Casimir bounds for Fe₈ as a sulfide-bridged trigonal prism with both ends capped

Sites 1, 5, 6, 7, 8 are Fe²⁺ (s = 2); sites 2, 3, 4 are Fe³⁺ (s = 5/2). H = Σ J Sᵢ·Sⱼ over 15 bonds (model values, cm⁻¹):
J = 300 on 2–3, 2–4, 3–4
J = 200 on 1–2, 1–3, 1–4
J = 100 on 2–5, 3–6, 4–7, 5–6, 5–7, 5–8, 6–7, 6–8, 7–8
Bound E₀, the lowest of its 675,000 energies, by splitting H into solvable pieces.

Bounds, including those in the coupled state's steps, are rounded outwards (lower ones down, upper ones up). Gaps, the slack and its shares come from the printed numbers.

If H is a sum of pieces, E₀ is at least the sum of their lowest eigenvalues. S(A) sums the spins on the sites A, so S(A)² = Σ s(s+1) + 2Σ Sᵢ·Sⱼ. Two such spins of sizes a and b, coupled to c (written a ⊗ b → c), have S(A)·S(B) = [c(c+1) − a(a+1) − b(b+1)]/2. Images are under the 6 symmetries generated by (3 4)(6 7) and (2 3)(5 6).

Minimizing each bond, E₀ ≥ −3×200×2×(5/2 + 1) − 3×300×(5/2)×(5/2 + 1) − 3×100×2×(5/2 + 1) − 6×100×2×(2 + 1) = −17775. That would need S₂·S(1,3,4,5) = −2×7 − 2×8.75 = −31.5, below its minimum −25.

A star is a site with some of its neighbours. A linear program shares the couplings among stars:
  100 S₂·S(1,3,4,5) ≥ −100×(5/2)×(9 + 1) = −2500; likewise S₃·S(1,2,4,6) and S₄·S(1,2,3,7)
  50 S₁·S(2,3,4) ≥ −50×2×(15/2 + 1) = −850
  50 S₂·S(1,3,4) ≥ −50×(5/2)×(7 + 1) = −1000; likewise S₃·S(1,2,4) and S₄·S(1,2,3)
  50 S₅·S(6,7,8) ≥ −50×2×(6 + 1) = −700; likewise S₆·S(5,7,8) and S₇·S(5,6,8)
  50 S₈·S(5,6,7) ≥ −50×2×(6 + 1) = −700
Pairs in several pieces get their full J: 100 + 2×50 = 200 on 1–2; 2×100 + 2×50 = 300 on 2–3; 2×50 = 100 on 5–6, 5–8 (and pairs equivalent by symmetry). So E₀ ≥ −3×2500 − 850 − 3×1000 − 3×700 − 700 = −14150. No weights do better: ⟨Sᵢ·Sⱼ⟩ = −17/3 on 1–2, 1–3, 1–4; −43/6 on 2–3, 2–4, 3–4; −5 on 2–5, 3–6, 4–7; −14/3 on 5–6, 5–7, 5–8, 6–7, 6–8, 7–8 obeys all such inequalities at this energy. But it makes S(1,2,3,4)² = 32.25 + 2×(−3×17/3 − 3×43/6) = −44.75, below its minimum 0.75.

Adding triangles and tetrahedra:
  100 S(1,2,3,4)² ≥ 100×(1/2)×(3/2) = 75
  50 S(5,6,7,8)² ≥ 0
  50 S(2,3,4)² ≥ 50×(1/2)×(3/2) = 37.5
  100 S₂·S₅ ≥ −100×2×(5/2 + 1) = −700; likewise S₃·S₆ and S₄·S₇
Pairs in several pieces get their full J: 200 + 100 = 300 on 2–3 (and pairs equivalent by symmetry). Subtract the squares' s(s+1) terms, 300×6 + 450×8.75 = 5737.5. So E₀ ≥ 75 + 37.5 − 3×700 − 5737.5 = −7725. Bicliques such as S(1,2)·S(3,4) gain nothing.

S(A)², S(B)² and S(A)·S(B) commute, so mixed pieces are solvable too, bonded or not:
  10 S(2,3,4)·S(1,5,6,7,8) + 35 S(2,3,4)² is least at 3/2 ⊗ 10 → 17/2: 10×(−16.5) + 35×3.75 = −33.75
  60 S₂·S(1,3,4,5) + 15 S(1,3,4,5)² is least at 5/2 ⊗ 5 → 5/2: 60×(−15) + 15×30 = −450 [3 images]
  30 S₅·S(2,6,7,8) + 5 S(2,6,7,8)² is least at 2 ⊗ 11/2 → 7/2: 30×(−13) + 5×35.75 = −211.25 [3 images]
  30 S₁·S(2,3,4) + 30 S(2,3,4)² is least at 2 ⊗ 3/2 → 1/2: 30×(−4.5) + 30×3.75 = −22.5
  −20 S₂·S(6,7,8) + 10 S(6,7,8)² is least at 5/2 ⊗ 2 → 9/2: −20×5 + 10×6 = −40 [3 images]
  −30 S₅·S(1,3,4) + 10 S(1,3,4)² is least at 2 ⊗ 3 → 5: −30×6 + 10×12 = −60 [3 images]
  5 S(5,6,7,8)² ≥ 0
Pairs in several pieces get their full J: 60 + 3×30 + 2×20 + 10 = 200 on 1–2; 30 − 30 = 0 on 1–5; 70 + 3×60 + 30 + 20 = 300 on 2–3; 60 + 30 + 10 = 100 on 2–5; 30 + 2×10 − 20 − 30 = 0 on 2–6; 2×10 − 20 = 0 on 2–8; 2×30 + 20 + 2×10 = 100 on 5–6; 30 + 2×20 + 3×10 = 100 on 5–8 (and pairs equivalent by symmetry). Subtract the squares' s(s+1) terms, 360×8.75 + 275×6 = 4800. So E₀ ≥ −33.75 − 3×450 − 3×211.25 − 22.5 − 3×40 − 3×60 − 4800 = −7140.

Any state's mean energy bounds E₀ from above. A collinear state with 3, 4, 5, 8 down frustrates 1–2, 3–4, 5–8, 6–7 and gives −2×1875 − 2×1000 − 3×500 − 4×400 + 2×400 + 1000 + 1875 = −5175. In a coupled state Sᵢ acts as gᵢS(A) (projection theorem), with g = 1 at first. Joining A to B adds the energy K times the product S(A)·S(B), where K = Σ J gᵢgⱼ over the bonds between them:
  Align S(1,7) to 4: g = 1/2.
  Align S(2,6) to 9/2: g = 4/9 for s = 2 and 5/9 for s = 5/2.
  S(2,6) with S₅, 9/2 ⊗ 2 → 5/2: product (8.75 − 24.75 − 6)/2 = −11, K = 100×(5/9) + 100×(4/9) = 100, energy −1100; g scales by (24.75 − 11)/8.75 = 11/7 and −4/7.
  S(2,5,6) with S₃, 5/2 ⊗ 5/2 → 1: product (2 − 8.75 − 8.75)/2 = −7.75, K = 300×(55/63) + 100×(44/63) = 20900/63, energy < −2571.03; g scales by 1/2 and 1/2.
  S(1,7) with S₈, 4 ⊗ 2 → 2: product (6 − 20 − 6)/2 = −10, K = 100×(1/2) = 50, energy −500; g scales by (20 − 10)/6 = 5/3 and −2/3.
  S(1,7,8) with S(2,3,5,6), 2 ⊗ 1 → 3: product (12 − 6 − 2)/2 = 2, K = 200×(55/126)×(5/6) + 200×(1/2)×(5/6) + 100×(−2/7)×(5/6) + 100×(22/63)×(5/6) + 100×(−2/3)×(−2/7) + 100×(−2/3)×(22/63) = 1100/7, energy 2200/7; g scales by (6 + 2)/12 = 2/3 and 1/3.
  S(1,2,3,5,6,7,8) with S₄, 3 ⊗ 5/2 → 1/2: product (0.75 − 12 − 8.75)/2 = −10, K = 200×(5/9) + 300×(55/378) + 300×(1/6) + 100×(5/9) = 16400/63, energy < −2603.17.
So E₀ ≤ −1100 − 2571.03 − 500 + 2200/7 − 2603.17 < −6459.9, with S = 1/2.

method | certified E₀ | relative gap to −6718.0
15 bonds | ≥ −17775.0 | 165%
+ 74 stars | ≥ −14150.0 | 111%
+ 10 triangles and tetrahedra | ≥ −7725.0 | 15%
+ 9 bicliques | ≥ −7725.0 | 15%
15 pieces as above | ≥ −7140.0 | 6.3%
best mixed pieces found (0.4 s) | ≥ −7050.5 | 4.9%
SDP, ⟨O†O⟩ ≥ 0 for O linear in the spins (9 moments, <0.1 s) | ≥ −7694.4 | 15%
SDP, O quadratic (100 moments, 0.2 s) | ≥ −6876.6 | 2.4%
collinear | ≤ −5175.0 | 23%
coupled | ≤ −6459.9 | 3.8%
matrix-product state (80 multiplets kept, S = 1/2, 4 s) | ≤ −6718.0 | 0

Uncertified ⟨Sᵢ·Sⱼ⟩, averaged over images, in the matrix-product state (coupled state in brackets): −1.36 (−1.33) on 1–2, −3.54 (−3.30) on 2–3, −5.48 (−5.69) on 2–5, −1.87 (−1.59) on 5–6, −1.72 (−1.69) on 5–8. The last split's slack, −6718 + 7140 = 422, divides among its pieces by how far their means in that state (from unrounded correlations) exceed their minima:
piece | mean | minimum | share with images
10 S(2,3,4)·S(1,5,6,7,8) + 35 S(2,3,4)² | 118 | −33.75 | 36%
60 S₂·S(1,3,4,5) + 15 S(1,3,4,5)² | −423 | −450 | 19%
30 S₁·S(2,3,4) + 30 S(2,3,4)² | 29 | −22.5 | 12%
−20 S₂·S(6,7,8) + 10 S(6,7,8)² | −24.4 | −40 | 11%
−30 S₅·S(1,3,4) + 10 S(1,3,4)² | −46.5 | −60 | 10%
30 S₅·S(2,6,7,8) + 5 S(2,6,7,8)² | −198.4 | −211.25 | 9%
5 S(5,6,7,8)² | 12 | 0 | 3%